Local energies for the spin-1/2 XXZ model on a tree of seven sites

The bonds ⟨ij⟩ are 1–2, 2–3, 2–4, 4–5, 5–6, 5–7. H = Σ J [SᵢˣSⱼˣ + SᵢʸSⱼʸ + Δ SᵢᶻSⱼᶻ], in the sector whose total Sᶻ is N below its maximum. Enclose the lowest eigenvalue E₀ for
  (a) N = 3; J = 4; Δ = 1
  (b) N = 3; J = 4; Δ = 0
  (c) N = 3; J = 4 on 2–4, 4–5 and 8 elsewhere; Δ = −1/2

Bounds are rounded outwards (lower ones down, upper ones up). Percentages come from the rounded numbers as printed.

(a) Turn sites 2 and 5 by π about z, which reverses the sign of the transverse terms (Marshall). No off-diagonal element is positive, so by Perron–Frobenius some ground state is nonnegative and has every symmetry. Up to the site permutations (1 6 3 7)(2 5) and (1 3), the amplitudes (with their weights) are ψ₁ on ↓↓↓↑↑↑↑ (2), ψ₂ on ↓↓↑↓↑↑↑ (4), ψ₃ on ↓↓↑↑↓↑↑ (4), ψ₄ on ↓↓↑↑↑↓↑ (8), ψ₅ on ↓↑↓↓↑↑↑ (2), ψ₆ on ↓↑↓↑↓↑↑ (2), ψ₇ on ↓↑↓↑↑↓↑ (4), ψ₈ on ↓↑↑↓↓↑↑ (4), ψ₉ on ↓↑↑↓↑↓↑ (4), ψ₁₀ on ↑↓↑↓↓↑↑ (1). The weight w counts the configurations that share an amplitude. H is symmetric for the squared norm Σ wψ², and ⟨H⟩ = Σ wψ(Hψ)/Σ wψ². On the amplitudes, H acts as
  (Hψ)₁ = 4ψ₁ − 2ψ₅
  (Hψ)₂ = 2ψ₂ − 2ψ₃ − 2ψ₅
  (Hψ)₃ = −2ψ₂ − 4ψ₃ − 4ψ₄ − 2ψ₆ − 2ψ₈
  (Hψ)₄ = −2ψ₃ − 2ψ₇ − 2ψ₉
  (Hψ)₅ = −2ψ₁ − 4ψ₂ − 2ψ₅ − 2ψ₆
  (Hψ)₆ = −4ψ₃ − 2ψ₅ − 4ψ₆ − 4ψ₇
  (Hψ)₇ = −4ψ₄ − 2ψ₆
  (Hψ)₈ = −2ψ₃ − 2ψ₈ − 4ψ₉ − 2ψ₁₀
  (Hψ)₉ = −4ψ₄ − 4ψ₈ − 2ψ₉
  (Hψ)₁₀ = −8ψ₈ − 2ψ₁₀
The row sums are 2, −2, −14, −6, −10, −14, −6, −10, −10, −10, so E₀ ≥ −14 (Gershgorin).

For any positive ψ, the lowest level is a weighted average of the entry-by-entry ratios Hψ/ψ, as the overlap of ψ with that nonnegative ground state shows. So the least ratio is a lower bound (Barta), while ⟨H⟩ is an upper bound. ψ = (1, 2, 5, 2, 3, 6, 2, 4, 3, 4) gives Hψ = (−2, −12, −52, −20, −28, −58, −20, −38, −30, −40), with ratios of about −2, −6, −10.4, −10, −9.33, −9.67, −10, −9.5, −10, −10. The least gives E₀ ≥ −52/5 = −10.4, and ⟨H⟩ = (−4 − 96 − 1040 − 320 − 168 − 696 − 160 − 608 − 360 − 160)/(2 + 16 + 100 + 32 + 18 + 72 + 16 + 64 + 36 + 16) = −301/31 ≤ −9.7096.

ψ = (1, 2, 7, 3, 4, 8, 3, 5, 4, 5) gives Hψ = (−4, −18, −70, −28, −34, −80, −28, −50, −40, −50), with ratios of about −4, −9, −10, −9.33, −8.5, −10, −9.33, −10, −10, −10. The least gives E₀ ≥ −10, and ⟨H⟩ = (−8 − 144 − 1960 − 672 − 272 − 1280 − 336 − 1000 − 640 − 250)/(2 + 16 + 196 + 72 + 32 + 128 + 36 + 100 + 64 + 25) = −6562/671 ≤ −9.7794.

Hence −10 ≤ E₀ ≤ −9.7794, a gap of 3.8% of the trial energy's depth below the best unsymmetrized configuration (at −4). Numerically (uncertified) E₀ ≈ −9.8162, so the lower bound has 83% of the slack.

(b) Now
  (Hψ)₁ = −2ψ₅
  (Hψ)₂ = −2ψ₃ − 2ψ₅
  (Hψ)₃ = −2ψ₂ − 4ψ₄ − 2ψ₆ − 2ψ₈
  (Hψ)₄ = −2ψ₃ − 2ψ₇ − 2ψ₉
  (Hψ)₅ = −2ψ₁ − 4ψ₂ − 2ψ₆
  (Hψ)₆ = −4ψ₃ − 2ψ₅ − 4ψ₇
  (Hψ)₇ = −4ψ₄ − 2ψ₆
  (Hψ)₈ = −2ψ₃ − 4ψ₉ − 2ψ₁₀
  (Hψ)₉ = −4ψ₄ − 4ψ₈
  (Hψ)₁₀ = −8ψ₈
The row sums are −2, −4, −10, −6, −8, −10, −6, −8, −8, −8, so E₀ ≥ −10.

ψ = (1, 2, 3, 2, 2, 3, 2, 3, 3, 3) gives Hψ = (−4, −10, −24, −16, −16, −24, −14, −24, −20, −24), with ratios of about −4, −5, −8, −8, −8, −8, −7, −8, −6.67, −8. The least gives E₀ ≥ −8, and ⟨H⟩ = (−8 − 80 − 288 − 256 − 64 − 144 − 112 − 288 − 240 − 72)/(2 + 16 + 36 + 32 + 8 + 18 + 16 + 36 + 36 + 9) = −1552/209 ≤ −7.4258.

ψ = (3, 8, 18, 12, 10, 18, 11, 18, 16, 19) gives Hψ = (−20, −56, −136, −90, −74, −136, −84, −138, −120, −144), with ratios of about −6.67, −7, −7.56, −7.5, −7.4, −7.56, −7.64, −7.67, −7.5, −7.58. The least gives E₀ ≥ −23/3 ≥ −7.6667, and ⟨H⟩ = (−120 − 1792 − 9792 − 8640 − 1480 − 4896 − 3696 − 9936 − 7680 − 2736)/(18 + 256 + 1296 + 1152 + 200 + 648 + 484 + 1296 + 1024 + 361) ≤ −7.5379.

Hence −7.6667 ≤ E₀ ≤ −7.5379, a gap of 1.7% of the trial energy's depth below the best unsymmetrized configuration (at 0). Numerically E₀ ≈ −7.5416, so the lower bound has 97% of the slack.

(c) Now
  (Hψ)₁ = −4ψ₁ − 2ψ₅
  (Hψ)₂ = −2ψ₂ − 2ψ₃ − 4ψ₅
  (Hψ)₃ = −2ψ₂ + 3ψ₃ − 8ψ₄ − 4ψ₆ − 2ψ₈
  (Hψ)₄ = −4ψ₃ − 4ψ₇ − 2ψ₉
  (Hψ)₅ = −2ψ₁ − 8ψ₂ + ψ₅ − 2ψ₆
  (Hψ)₆ = −8ψ₃ − 2ψ₅ + 4ψ₆ − 8ψ₇
  (Hψ)₇ = −8ψ₄ − 4ψ₆ + ψ₇
  (Hψ)₈ = −2ψ₃ + 2ψ₈ − 8ψ₉ − 4ψ₁₀
  (Hψ)₉ = −4ψ₄ − 8ψ₈ + ψ₉
  (Hψ)₁₀ = −16ψ₈ + 3ψ₁₀
The row sums are −6, −8, −13, −10, −11, −14, −11, −12, −11, −13, so E₀ ≥ −14.

ψ = (1, 2, 4, 3, 2, 4, 3, 5, 4, 6) gives Hψ = (−8, −20, −42, −36, −24, −44, −37, −54, −48, −62), with ratios of about −8, −10, −10.5, −12, −12, −11, −12.33, −10.8, −12, −10.33. The least gives E₀ ≥ −37/3 ≥ −12.3334, and ⟨H⟩ = (−16 − 160 − 672 − 864 − 96 − 352 − 444 − 1080 − 768 − 372)/(2 + 16 + 64 + 72 + 8 + 32 + 36 + 100 + 64 + 36) = −2412/215 ≤ −11.2186.

ψ = (2, 6, 14, 12, 7, 15, 13, 17, 15, 19) gives Hψ = (−22, −68, −160, −138, −75, −170, −143, −190, −169, −215), with ratios of about −11, −11.33, −11.43, −11.5, −10.71, −11.33, −11, −11.18, −11.27, −11.32. The least gives E₀ ≥ −23/2 = −11.5, and ⟨H⟩ = (−88 − 1632 − 8960 − 13248 − 1050 − 5100 − 7436 − 12920 − 10140 − 4085)/(8 + 144 + 784 + 1152 + 98 + 450 + 676 + 1156 + 900 + 361) ≤ −11.2862.

Hence −11.5 ≤ E₀ ≤ −11.2862, a gap of 2.9% of the trial energy's depth below the best unsymmetrized configuration (at −4). Numerically E₀ ≈ −11.2887, so the lower bound has 99% of the slack.